Two-electron density-matrix bounds for triplet HBC with B–C at 2.9 Å, (8e, 9o)

The model geometry, chosen for the triplet, is linear, with these bond lengths in Å: B–C 1.45; B–H 1.19. From there B–C is set to 2.9 Å, the pieces moving rigidly. H is the Coulomb Hamiltonian of 8 electrons in the 9 natural orbitals of a ³A₂ CASSCF/cc-pVDZ solution, with 2 inner orbitals (2 a₁) kept full. This finite model is defined by its integrals in double precision, and its lower bounds say nothing about the continuum.

Orbitals (C2v labels; main atomic weights):
1 (a₁): σ(B–H); H 1s 50%, B 2p 31%
2 (a₁): C 2sσ
3 (a₁): σ on B; B 2s 67%, B 2p 29%
4 (b₁), 5 (b₂): C 2pπ
6 (b₁), 7 (b₂): B 2pπ
8 (a₁): C 2pσ
9 (a₁): σ*(B–H); H 1s 48%, B 2p 35%

The determinant Φ with occupations |222110000⟩ and unpaired spins up lies at −62.8121 hartree. E is H's lowest triplet eigenvalue, in millihartree (mEh) from there, and −E will be called the correlation energy. How closely does each positivity condition bound E, and what does it forbid?

Energy bounds are rounded outwards (lower ones down, upper ones up). The gaps and percentages that follow come from the printed numbers, and are rounded down where marked ≥.

⟨H⟩ is linear in the one- and two-electron density matrices (the moments), so its minimum under conditions that every state obeys is a lower bound, here certified in interval arithmetic. The minimizing moments are called the optimum. With annihilators a, occupations n = a†a and their total N, ⟨B†B⟩ ≥ 0 for any linear combination B of monomials aa (D), a†a† (Q) or a†a (G). For aaa (T1) or a†aa (T2), the three-electron terms cancel in ⟨B†B + BB†⟩ ≥ 0. With S_z = S = 1, the sum rules are ⟨X(N↑ − 5)⟩ = ⟨X(N↓ − 3)⟩ = ⟨XS₊⟩ = 0 for X = 1 or a†a. They fix 10 ↑↑, 15 ↑↓ and 3 ↓↓ electron pairs, and 6, 24 and 15 hole pairs. The 1,455 distinct moments fill blocks of these sizes.
operators | A₁ | A₂ | B₁ | B₂
D, Q, ΔS_z = 0 | 33 | 8 | 20 | 20
D, Q, ΔS_z = ±1 | 12 | 4 | 10 | 10
G, ΔS_z = 0 | 66 | 16 | 40 | 40
G, ΔS_z = ±1 | 33 | 8 | 20 | 20
T1, ΔS_z = ±1/2 | 100 | 60 | 82 | 82
T1, ΔS_z = ±3/2 | 20 | 20 | 22 | 22
T2, ΔS_z = ±1/2 | 345 | 180 | 264 | 264
T2, ΔS_z = ±3/2 | 100 | 60 | 82 | 82

H couples Φ by V = 94 mEh to a function with occupations |220112000⟩ that lies Δ = 433 above it, so those two alone reach about Δ/2 − √(V² + Δ²/4) = −20. Full CI (1,880 ³A₂ functions) gives a state Ψ with the leading weights |222110000⟩ 0.899, |220112000⟩ 0.032, |220110200⟩ 0.032, |202110020⟩ 0.018, |022110002⟩ 0.0065, |221011010⟩ 0.0020 and occupations 1.983, 1.957, 1.860, 0.999, 0.999, 0.069, 0.069, 0.048, 0.017. Ψ proves E ≤ −71.257 and is numerically exact, so a lower bound's gap to that is its own slack. Among cheaper upper bounds, CISD (166 functions) gives −67.5, CISDT (622 functions) gives −67.9 and CISDTQ (1,306 functions) gives −71.214, with excitations counted by orbital occupations.

In the ladder, Pauli caps each spin orbital at one electron. An eigenvalue is the least value of a condition's mean square over B with coefficients of norm 1, and the last column has those below −10⁻⁵ of the next two conditions, at each optimum.
conditions | E ≥ | gap | gap over −E | seconds | eigenvalues
D | −5470 | 5398.743 | 7576% | 1.7 | Q −3.0, G −13
D+Pauli | −3799 | 3727.743 | 5231% | 1.8 | Q −1.0, G −5.3
DQ | −1962 | 1890.743 | 2653% | 1.4 | G −2.2, T1 −0.47
DG | −91.10 | 19.843 | 28% | 1.9 | Q −0.037, T1 −0.040
DQG | −80.71 | 9.453 | 13% | 2.1 | T1 −0.029, T2 −0.034
DQG+T1 | −75.65 | 4.393 | 6.2% | 4.6 | T2 −0.0082
DQG+T2 | −71.478 | 0.221 | 0.31% | 26 | T1 −0.00012
DQG+T1+T2 | −71.473 | 0.216 | 0.30% | 30 | –

D alone lets orbital 2 [C 2sσ] hold 3.97 electrons, and Pauli closes 31% of the D gap.

The D+Pauli optimum violates Q, for example on orbitals 2 [C 2sσ] and 8 [C 2pσ]. For B = a†₂↑a†₈↑, B†B = (1−n₂↑)(1−n₈↑) = 1 − n₂↑ − n₈↑ + n₂↑n₈↑ has the rounded mean 0.000 in Ψ, but −0.975 in that optimum. In all, Q closes 49% of the D+Pauli gap. Imposing this inequality alone gives E ≥ −3694, or 5.7% of the gain from Q. All of Q on these 2 orbitals gives E ≥ −3409, or 21% of that gain.

The DQ optimum violates G, for example on orbitals 4 [C 2pπ] and 6 [B 2pπ]. For B = a†₄↑a₆↓, B†B = (1−n₄↑)n₆↓ = n₆↓ − n₄↑n₆↓ has the rounded mean 0.000 in Ψ, but −1.295 in that optimum. In all, G closes 99.5% of the DQ gap. Imposing this inequality alone gives E ≥ −1952, or 0.5% of the gain from G. All of G on these 2 orbitals gives E ≥ −1935, or 1.4% of that gain.

The DG optimum violates Q, for example on orbitals 4, 5 [C 2pπ]. For B = a†₄↑a†₅↑, B†B = (1−n₄↑)(1−n₅↑) = 1 − n₄↑ − n₅↑ + n₄↑n₅↑ has the rounded mean 0.000 in Ψ, but −0.010 in that optimum. In all, Q closes 52% of the DG gap. Imposing this inequality alone gives E ≥ −91.01, or 0.9% of the gain from Q. All of Q on these 2 orbitals gives E ≥ −91.01, or 0.9% of that gain.

The DQG optimum violates T1, for example on orbitals 3 [σ on B], 6, 7 [B 2pπ] and 8 [C 2pσ]. Take B₁ = a₈↑a₆↓a₆↑, B₂ = a₈↑a₇↓a₇↑ and B₃ = a₈↑a₃↓a₃↑ (braces are anticommutators).
rounded mean of | Ψ | DQG
{B₁†, B₁} = n₆↑n₆↓n₈↑ + (1−n₆↑)(1−n₆↓)(1−n₈↑) = 1 − n₆↑ − n₆↓ − n₈↑ + n₆↑n₆↓ + n₆↑n₈↑ + n₆↓n₈↑ | 0.942 | 0.921
{B₂†, B₂} = n₇↑n₇↓n₈↑ + (1−n₇↑)(1−n₇↓)(1−n₈↑) | 0.942 | 0.921
{B₃†, B₃} = n₃↑n₃↓n₈↑ + (1−n₃↑)(1−n₃↓)(1−n₈↑) | 0.084 | 0.038
{B₁†, B₂} = [n₈↑ + (1−n₈↑)]a†₆↑a†₆↓a₇↓a₇↑ = a†₆↑a†₆↓a₇↓a₇↑ | 0.033 | 0.034
{B₁†, B₃} = [n₈↑ + (1−n₈↑)]a†₆↑a†₆↓a₃↓a₃↑ = a†₆↑a†₆↓a₃↓a₃↑ | −0.173 | −0.170
{B₂†, B₃} = [n₈↑ + (1−n₈↑)]a†₇↑a†₇↓a₃↓a₃↑ = a†₇↑a†₇↓a₃↓a₃↑ | −0.173 | −0.170
For B = B₁ + B₂ + 5B₃, the last column gives ⟨B†B + BB†⟩ = 0.921 + 0.921 + 25×0.038 + 2×0.034 − 10×0.170 − 10×0.170 = −0.540, against 0.590 in Ψ. In all, T1 closes 54% of the DQG gap. Imposing this 3×3 block alone gives E ≥ −80.59, or 2.4% of the gain from T1. All of T1 on these 4 orbitals gives E ≥ −80.37, or 6.7% of that gain.

The DQG optimum violates T2, for example on orbitals 3 [σ on B], 6 [B 2pπ] and 8 [C 2pσ]. Take B₁ = a†₃↓a₈↑a₆↓ and B₂ = a†₆↑a₈↑a₃↑.
rounded mean of | Ψ | DQG
{B₁†, B₁} = (1−n₃↓)n₆↓n₈↑ + n₃↓(1−n₆↓)(1−n₈↑) = n₃↓ − n₃↓n₆↓ − n₃↓n₈↑ + n₆↓n₈↑ | 0.908 | 0.890
{B₂†, B₂} = n₃↑(1−n₆↑)n₈↑ + (1−n₃↑)n₆↑(1−n₈↑) | 0.052 | 0.024
{B₁†, B₂} = [n₈↑ + (1−n₈↑)]a†₆↑a†₆↓a₃↓a₃↑ = a†₆↑a†₆↓a₃↓a₃↑ | −0.173 | −0.170
In the last column the cross term's size exceeds the Cauchy–Schwarz limit √(0.890×0.024) = 0.146. For B = B₁ + 4B₂, ⟨B†B + BB†⟩ = 0.890 + 16×0.024 − 8×0.170 = −0.086, against 0.356 in Ψ. In all, T2 closes 98% of the DQG gap. Imposing this 2×2 block alone gains next to nothing. All of T2 on these 3 orbitals gives E ≥ −80.69, or 0.2% of the gain from T2.

The DQG+T1 optimum violates T2, for example on orbitals 1 [σ(B–H)], 3 [σ on B] and 9 [σ*(B–H)]. Take B₁ = a†₃↓a₉↑a₃↑ and B₂ = a†₃↓a₉↑a₁↑.
rounded mean of | Ψ | DQG+T1
{B₁†, B₁} = n₃↑(1−n₃↓)n₉↑ + (1−n₃↑)n₃↓(1−n₉↑) = n₃↓ − n₃↑n₃↓ + n₃↑n₉↑ − n₃↓n₉↑ | 0.0036 | 0.0059
{B₂†, B₂} = n₁↑(1−n₃↓)n₉↑ + (1−n₁↑)n₃↓(1−n₉↑) | 0.0007 | −0.0001
{B₁†, B₂} = [(1−n₃↓)n₉↑ − n₃↓(1−n₉↑)]a†₃↑a₁↑ = −(n₃↓ − n₉↑)a†₃↑a₁↑ | 0.0001 | 0.0041
The last column's −0.0001 for B₂ is already impossible, and the cross term makes it worse. For B = B₁ − 2B₂, ⟨B†B + BB†⟩ = 0.0059 − 4×0.0001 − 4×0.0041 = −0.0109, against 0.0060 in Ψ. In all, T2 closes 95% of the DQG+T1 gap. Imposing this 2×2 block alone gives E ≥ −75.56, or 2.2% of the gain from T2. All of T2 on these 3 orbitals gives E ≥ −74.82, or 20% of that gain.

The optima's moments, here and above, are uncertified. In this selection, n with no arrow counts both spins, and S is an orbital's spin.
rounded mean of | Ψ | DQG+T1+T2 | DQG+T1 | DQG | DQ
n₁ | 1.983 | 1.983 | 1.977 | 1.972 | 1.097
n₂ | 1.957 | 1.957 | 1.954 | 1.947 | 1.029
n₃ | 1.860 | 1.858 | 1.841 | 1.818 | 0.943
n₄, n₅ | 0.999 | 0.998 | 0.988 | 0.977 | 0.970
n₆, n₇ | 0.069 | 0.070 | 0.079 | 0.092 | 0.862
n₈ | 0.048 | 0.050 | 0.075 | 0.102 | 0.929
n₉ | 0.017 | 0.017 | 0.019 | 0.023 | 0.339
a†₆↑a†₆↓a₃↓a₃↑ | −0.173 | −0.173 | −0.169 | −0.170 | −0.041
a†₈↑a†₈↓a₂↓a₂↑ | −0.136 | −0.136 | −0.135 | −0.138 | 0.014
a†₉↑a†₉↓a₁↓a₁↑ | −0.084 | −0.084 | −0.090 | −0.099 | −0.016
S₄·S₅ | 0.249 | 0.248 | 0.242 | 0.237 | 0.050

So −71.473 ≤ E ≤ −71.257. CISD provably holds at least 67.5/80.71 ≥ 83.6% of the correlation energy by DQG, and 67.5/71.473 ≥ 94.4% by DQG+T1+T2.